Two equal rooms joined by one door

The hard box 0 < x < 12, 0 < y < 6 has a thin hard wall at x = 6, open for 1 < y < 3. Bound the lowest levels of the continuum −∇².

Bounds, including those on the lowest level's shift, are rounded outwards (lower ones down, upper ones up). Gaps and the shift come from the printed numbers.

Without the wall, the first levels are 5π²/144 = 0.3427 and π²/18 = 0.548311. With the door shut, the first is π²/18 = 0.548311. At energy E, the mode sin qy with q = mπ/6 has κ = √(q² − E), and with unit value at the wall and zero at both ends, its slope drops there by D = 2κ coth 6κ.

Weinstein's method lowers the levels by relaxing ψ = 0 on the wall to the single condition ∫gψ dy = 0. Take g = 1 on (0, 0.75), 7 on (0.75, 1), 12 on (3, 3.25) and 2 on (3.25, 6), so that G = ∫g sin qy dy = [1 + 6 cos(3q/4) − 7 cos(q) + 12 cos(3q) − 10 cos(13q/4) − 2 cos(6q)]/q. At E = 0.5:

m | κ | D | G | G²/D ≤
1 | 0.47523i | −3.1826 | 7.2314 | −16.43
2 | 0.7724 | 1.545 | −2.481 | 3.99
3 | 1.4026 | 2.805 | 0.935 | 0.32
4 | 1.9714 | 3.943 | 2.788 | 1.98
5 | 2.5207 | 5.041 | 4.910 | 4.79
6 | 3.061 | 6.122 | −1.010 | 0.17
7 | 3.5963 | 7.193 | −1.204 | 0.21
8 | 4.1287 | 8.257 | 0.836 | 0.09
9 | 4.659 | 9.318 | 1.421 | 0.22
10 | 5.188 | 10.38 | −3.467 | 1.16

The later terms add at most 3.26, for a total of at most −0.24. A negative total means that the constraint removes the one level below E, so λ₁ ≥ 0.5. From above, let ψ solve −∇²ψ = Eψ in each room. Across the door it is piecewise linear, with 0 at the ends and 5 at 1.5, 6 at 2 and 6 at 2.5. Its transform is F = [−10 sin(q) + 8 sin(3q/2) + 2 sin(2q) + 12 sin(5q/2) − 12 sin(3q)]/q². At E = 0.514:

m | κ | D | F | F²D ≤
1 | 0.48974i | −4.755 | 7.222 | −248.0
2 | 0.7633 | 1.5269 | 6.4487 | 63.5
3 | 1.3976 | 2.795 | −0.336 | 0.4
4 | 1.968 | 3.936 | −4.738 | 88.4
5 | 2.518 | 5.036 | −3.105 | 48.6
6 | 3.0587 | 6.117 | 0.405 | 1.1
7 | 3.5944 | 7.189 | 1.205 | 10.5
9 | 4.6575 | 9.315 | −0.217 | 0.5
10 | 5.187 | 10.37 | 0.763 | 6.1
11 | 5.715 | 11.43 | 0.980 | 11.0

The modes that the table skips have F = 0. The later terms add at most 14.0, for a total of at most −3.9. This has the sign of ∫|∇ψ|² − Eψ², so λ₁ ≤ 0.514. With several functions of each kind the sums become matrices, whose negative eigenvalues count the levels. The first row below starts afresh, with a constant g on each piece of wall and a single hat function in each door, and later rows subdivide these, most finely near the wall's tips. Levels that the first row already fixes to within 0.05% are left out.

functions g, ψ | λ₁ | λ₃ | λ₄ | λ₁'s gap/shift | time
2, 1 | 0.477 to 0.520 | 1.05 to 1.22 | 1.361 to 1.371 | 108% | 0.1 s
7, 5 | 0.5055 to 0.5109 | 1.153 to 1.176 | 1.365 to 1.369 | 14% | 0.1 s
14, 9 | 0.5077 to 0.5091 | 1.161 to 1.168 | 1.367 to 1.368 | 3.5% | 0.2 s
29, 19 | 0.50835 to 0.50847 | 1.164 to 1.165 | 1.367 to 1.368 | 0.30% | 0.3 s

The shift of λ₁ from the shut room is 0.03984 to 0.03997, and the table divides by the first. This shift is also the splitting from the lowest odd state, since that ignores the door.